Bounds on the spin states of a dimer of e_g ions with six electrons

The cluster has four orbitals and six electrons, with model parameters in eV:
- ions A and B: orbitals z² and x²−y² at ε = 0, with z² raised by 0.3; U = 2, J = 0.3
Each atom has Σ εᵢnᵢ + U Σ nᵢ↑nᵢ↓, plus Kanamori's (U − 5J/2)nᵢnⱼ − 2J Sᵢ·Sⱼ + J(c†ᵢ↑c†ᵢ↓cⱼ↓cⱼ↑ + h.c.) for each pair of its orbitals. The hopping −t Σσ (c†ᵢσ cⱼσ + h.c.) has t = 0.4 for A(z²)–B(z²); t = 0.1 for A(x²−y²)–B(x²−y²).

E(S) is this finite model's lowest energy with total spin S, measured from 9.6 eV, the rounded minimum without hopping. Which spin is lowest, and how much of the Hilbert space does a proof need?

Bounds are rounded outwards (lower ones down, upper ones up, after a tiny safety margin that can shift even round values). Unless stated otherwise, differences and percentages come from the printed numbers, and those marked ≤ are rounded up.

Write n(s) for an atom with n electrons and spin s. The atomic multiplets used below are
- A and B: 2(0) at 1.876 and 2.724; 3(1/2) at 4.8 and 5.1; 4(0) at 9.6

Sort the states of spin S into classes by the multiplet on each atom, merging classes that differ by a symmetry of the bond pattern. If a state's parts have lengths xₖ, then ⟨H⟩ ≥ Σ fₖxₖ² − 2Σ τₖₗxₖxₗ, where fₖ is class k's atomic energy and τₖₗ, for l < k, is the norm of the hopping between two classes. So this comparison matrix's lowest eigenvalue bounds E(S) from below. H also conserves the parity of the electron count in each of {A(z²), B(z²)} and {A(x²−y²), B(x²−y²)}, so each parity sector can have its own matrix, and E(S) is at least the least of their bounds. Numerically a lowest state lies in (even, even) for S = 0 and 1. There the matrix has four classes for S = 0 and two classes for S = 1.

class | A B | f | τ to earlier rows, S = 0 | τ to earlier rows, S = 1 | x² at the bound, S = 0 | true weight
1 | 3(1/2) 3(1/2) | 0 | – | – | 0.884 | 0.887
2 | 3(1/2) 3(1/2) | 0.6 | – | – | 0.002 | 0.00006
3 | 4(0) 2(0) | 1.876 | 0.739 to 1, 0.0765 to 2 | no such state | 0.104 | 0.104
4 | 4(0) 2(0) | 2.724 | 0.306 to 1, 0.185 to 2 | no such state | 0.010 | 0.009

With their entries unrounded, the matrices' lowest eigenvalues are at least −0.2862 and −0.0001. Next, keep all states below a cut in f. Alone they give an upper bound. Keeping their coupling to the rest, whose own block is replaced by floors from its comparison matrix, gives a lower bound. For S = 0 the cut keeps 4 of 10 states. The last row is a verified diagonalization, and the others took 0.04 s in all.

method | E(0) | E(1)
classes by charge alone | ≥ −0.295 | ≥ −0.161
classes by multiplet | ≥ −0.287 | ≥ −0.001
classes by multiplet and parity | ≥ −0.287 | ≥ −0.001
cut at 1 eV | [−0.285, 0.001] | [−0.001, 0.001]
all states | [−0.2842, −0.2841] | [−0.0001, 0.0001]

For S = 0 the multiplet bound in the sector shown misses the last row's upper end by 0.0021 eV, or 0.74% of |E(0)|, which measures the gain from hopping. Making the true state's couplings between classes all negative accounts for 100% of the unrounded slack; that part is interference around loops of classes. The ground state is a singlet, and the triplet is 284.0 to 284.3 meV higher. Given its upper bound, the rows down to classes by charge alone already exclude the other spin shown.

With every hopping scaled, the bound by multiplet and parity and a numerical eigenvector give these brackets.

factor | E(0) | E(1) | width/|E(0)|
0.25 | [−0.02016, −0.02014] | [−0.00001, 0.00001] | ≤0.10%
0.5 | [−0.07847, −0.07825] | [−0.00001, 0.00001] | 0.28%
1.5 | [−0.5731, −0.5673] | [−0.08006, −0.08005] | 1.0%
2 | [−0.904, −0.893] | [−0.29128, −0.29127] | 1.2%